Exactly solvable pieces for the spin-5/2 Heisenberg model on a 1/9-depleted kagome lattice, J = (1, 1, 1/3, 2/3)

Spins 5/2 sit on an infinite kagome lattice with 1/9 of its sites removed. Its 2D cell has eight sites (A1, A2, B1, B2, C1 to C4), and C4(−1,0) is C4 shifted by (−1,0) cells. Each cell's 14 bonds form four symmetry classes:
class 1, J₁ = 1: C1–C3, C2–C4 (making dimers)
class 2, J₂ = 1: A1–C1, A1–C4(−1,0), A2–C2, A2–C3(0,−1) (making three-site paths)
class 3, J₃ = 1/3: B1–C1, B1–C2, B2–C3, B2–C4 (making three-site paths)
class 4, J₄ = 2/3: A1–B1, A1–B2(−1,0), A2–B1, A2–B2(0,−1) (making chains)
H = Σ J Sᵢ·Sⱼ counts each bond once, with ħ = 1. Bound the ground-state energy per site, e.

Decimal bounds are rounded outwards (lower ones down, upper ones up). Gaps and percentages come from the printed numbers.

Let cₖ be the mean of ⟨S·S⟩ over class k. The classes have 1/4, 1/2, 1/2 and 1/2 bonds per site, so e = (1/4)c₁ + (1/2)c₂ + (1/6)c₃ + (1/3)c₄. An operator inequality on a small piece, averaged over its symmetry copies, constrains c₁, c₂, c₃ and c₄ in any state. Minimizing e under such constraints gives a lower bound. A piece's sites are numbered as listed, and a sum of spins shares its letter with its quantum number.

Single bonds allow −35/4 ≤ c₁, c₂, c₃, c₄ ≤ 25/4, so e ≥ −175/16, with the optimum c = (−35/4, −35/4, −35/4, −35/4).

Stars.
(a) On the two-arm star {C1, A1, C3}, K = S₂+S₃ and T = S₁+K give S₁·K = (1/2)T(T+1) − (1/2)K(K+1) − 35/8, with minimum −15 at (K, T) = (5, 5/2) (next −25/2 at (4, 3/2), then −23/2 at (5, 7/2)). Its bonds 1–3 (class 1) and 1–2 (class 2) give c₁ + c₂ ≥ −15, which the last optimum's −35/2 violates.
(b) On the three-arm star {A1, B1, C1, B2(−1,0)}, K = S₂+S₃+S₄ and T = S₁+K give S₁·K = (1/2)T(T+1) − (1/2)K(K+1) − 35/8, with minimum −85/4 at (K, T) = (15/2, 5) (next −75/4 at (13/2, 4), then −65/4 at (11/2, 3)). Its bonds 1–3 (class 2) and 1–2, 1–4 (class 4) give c₂ + 2c₄ ≥ −85/4, which the last optimum's −105/4 violates.
(c) The three-arm star {C1, A1, B1, C3} has the levels of (b). Its bonds 1–4 (class 1), 1–2 (class 2) and 1–3 (class 3) give c₁ + c₂ + c₃ ≥ −85/4, which the last optimum's −105/4 violates.
(d) On the four-arm star {A1, B1, C1, B2(−1,0), C4(−1,0)}, K = S₂+S₃+S₄+S₅ and T = S₁+K give S₁·K = (1/2)T(T+1) − (1/2)K(K+1) − 35/8, with minimum −55/2 at (K, T) = (10, 15/2) (next −25 at (9, 13/2), then −45/2 at (8, 11/2)). Its bonds 1–3, 1–5 (class 2) and 1–2, 1–4 (class 4) give 2c₂ + 2c₄ ≥ −55/2, which the last optimum's −35 violates.
By (a), (b), (c) and (d), e = (1/12)(c₁ + c₂) + (1/12)(c₂ + 2c₄) + (1/6)(c₁ + c₂ + c₃) + (1/12)(2c₂ + 2c₄) ≥ −5/4 − 85/48 − 85/24 − 55/24 = −425/48, now at c = (−35/4, −25/4, −25/4, −15/2).

Simplices.
(e) On the triangle {A1, B1, C1}, T = S₁+S₂+S₃ gives S₁·S₂ + S₁·S₃ + S₂·S₃ = (1/2)T(T+1) − 105/8, with minimum −51/4 at T = 1/2 (next −45/4 at 3/2, then −35/4 at 5/2). Its bonds 1–3 (class 2), 2–3 (class 3) and 1–2 (class 4) give c₂ + c₃ + c₄ ≥ −51/4, which the last optimum's −20 violates.
By (a), (b) and (e), e = (1/4)(c₁ + c₂) + (1/12)(c₂ + 2c₄) + (1/6)(c₂ + c₃ + c₄) ≥ −15/4 − 85/48 − 17/8 = −367/48, now at c = (−35/4, −25/4, 1, −15/2).

Pieces with weighted inner bonds.
(f) On the bow tie {A1, B1, C1, B2(−1,0), C4(−1,0)}, K = S₂+S₃, L = S₄+S₅, M = K+L and T = S₁+M give 2S₁·M + S₄·S₅ + S₂·S₃ = T(T+1) − M(M+1) + (1/2)L(L+1) + (1/2)K(K+1) − 105/4, with minimum −85/2 at (K, L, M, T) = (4, 4, 8, 11/2), (4, 5, 9, 13/2) and (5, 5, 10, 15/2) (next −83/2 at (3, 4, 7, 9/2) and (3, 5, 8, 11/2)), up to swapping like groups of sites. Its bonds 1–3, 1–5 (class 2), 2–3, 4–5 (class 3) and 1–2, 1–4 (class 4), counted with their weights, give 4c₂ + 2c₃ + 4c₄ ≥ −85/2, which the last optimum's −53 violates.
By c₁ ≥ −35/4, (a) and (f), e = (1/12)c₁ + (1/6)(c₁ + c₂) + (1/12)(4c₂ + 2c₃ + 4c₄) ≥ −35/48 − 5/2 − 85/24 = −325/48, now at c = (−35/4, −25/4, 5/4, −5).

Trial states give upper bounds.
Put B1, C1 and C2 down and A1, A2, B2, C3 and C4 up, reversing with each step along the first or second axis. Then 2 of 2, 4 of 4, 0 of 4 and 4 of 4 bonds are antiparallel, so c = (−25/4, −25/4, 25/4, −25/4) and e ≤ −275/48 < −5.7291.
On each antiparallel bond, with i up and j down, now apply exp(−2iθ SˣᵢSʸⱼ), and write s = sin θ, u = cos θ. These gates commute, and a partner of spin S shortens a site's mean spin by u^(2S). Summing 2S over a site's partners gives m = 20 (A1, A2) and 10 (B1, B2, C1, C2, C3, C4). With g = uᵐ⁻¹, a gated bond's ⟨S·S⟩ is multiplied by gᵢgⱼ + s(gᵢ + gⱼ), and any other's by u^(2S) for each partner that its ends don't share:
  c₁ = −(25/4)u¹⁸ − (25/2)su⁹
  c₂ = −(25/4)u²⁸ − (25/4)su⁹ − (25/4)su¹⁹
  c₃ = (25/4)u¹⁰
  c₄ = −(25/4)u²⁸ − (25/4)su⁹ − (25/4)su¹⁹
At s = 0.08, c ≈ (−6.87060, −6.66888, 6.05254, −6.66888) and e ≤ −6.2662.

Each row keeps the pieces above it, except in the last column. Gaps run from the exact fractions above to the −6.2662 of the gated state, relative to its magnitude.
pieces added | inequalities kept for these pieces (the strongest for each left side) | e ≥ | gap | e ≥ from these and single bonds
single bonds | 8 | −10.9375 | 75% | −10.9375
stars | 13 | −8.8542 | 41% | −8.8542
simplices | 1 | −7.6459 | 22% | −8.6875
pieces with weighted inner bonds | 83 | −6.7709 | 8.1% | −6.9792
The last column also rests on:
  4c₂ + c₃ + 2c₄ ≥ −145/4, from weights 2 (1–2, 1–3, 1–4) and 1 (3–4) on the tailed triangle {A1, C4(−1,0), B1, C1}
  for simplices, e = (1/4)c₁ + (1/3)c₂ + (1/6)c₄ + (1/6)(c₂ + c₃ + c₄) ≥ −35/16 − 35/12 − 35/24 − 17/8 = −139/16
  for pieces with weighted inner bonds, e = (1/4)c₁ + (1/12)(4c₂ + c₃ + 2c₄) + (1/24)(4c₂ + 2c₃ + 4c₄) ≥ −35/16 − 145/48 − 85/48 = −335/48
Of the inequalities kept in all rows together, 90 aren't printed above, as no bound in the table needs them.

So −6.7709 ≤ e ≤ −6.2662. The gated state leaves slack 1.8794 in c₁ ≥ −35/4, 1.4605 in (a) and 1.2540 in (f). Multiplied by 1/12, 1/6 and 1/12, that is 31%, 48% and 21% of the gap of 0.5047. With e ≤ −6.2662, single bonds and the lettered inequalities force c₁ ≤ −5.064; c₂ ≤ −3.222; c₃ ≥ −6.764; c₄ ≤ 2.028.

Varying J₂ alone also uses:
  2c₄ ≥ −15, from equal weights on the two-arm star {A1, B1, B2(−1,0)}
  2c₂ ≥ −15, from equal weights on the two-arm star {A1, C1, C4(−1,0)}
  c₂ + 2c₃ + 4c₄ ≥ −145/4, from weights 2 (1–2, 1–3, 1–4) and 1 (3–4) on the tailed triangle {B1, A2, A1, C1}
  4c₁ + 4c₂ + 4c₃ + 5c₄ ≥ −335/4, from weights 5 (3–4) and 4 (1–2, 1–3, 1–4) on the tailed triangle {C1, C3, A1, B1}
  5c₂ + 8c₃ + 16c₄ ≥ −575/4, from weights 8 (1–2, 1–3, 1–4) and 5 (3–4) on the tailed triangle {B1, A2, A1, C1}
  16c₂ + 10c₃ + 16c₄ ≥ −335/2, from weights 8 (1–2, 1–3, 1–4, 1–5) and 5 (2–3, 4–5) on the bow tie {A1, B1, C1, B2(−1,0), C4(−1,0)}
The bound is then a broken line:
J₂ | optimal c | e ≥
0 to 1/6 | (−35/4, 25/4, −25/4, −15/2) | −275/48 + (25/8)J₂
1/6 to 5/24 | (−35/4, 5/4, −15/4, −15/2) | −85/16 + (5/8)J₂
5/24 to 1/3 | (−35/4, 5/12, −155/48, −15/2) | −1505/288 + (5/24)J₂
1/3 to 8/15 | (−35/4, −155/48, 5/12, −15/2) | −665/144 − (155/96)J₂
8/15 to 2/3 | (−35/4, −15/4, 5/4, −15/2) | −215/48 − (15/8)J₂
2/3 to 7/6 | (−35/4, −25/4, 5/4, −5) | −175/48 − (25/8)J₂
7/6 to 2 | (−15/2, −15/2, 25/4, −25/4) | −35/12 − (15/4)J₂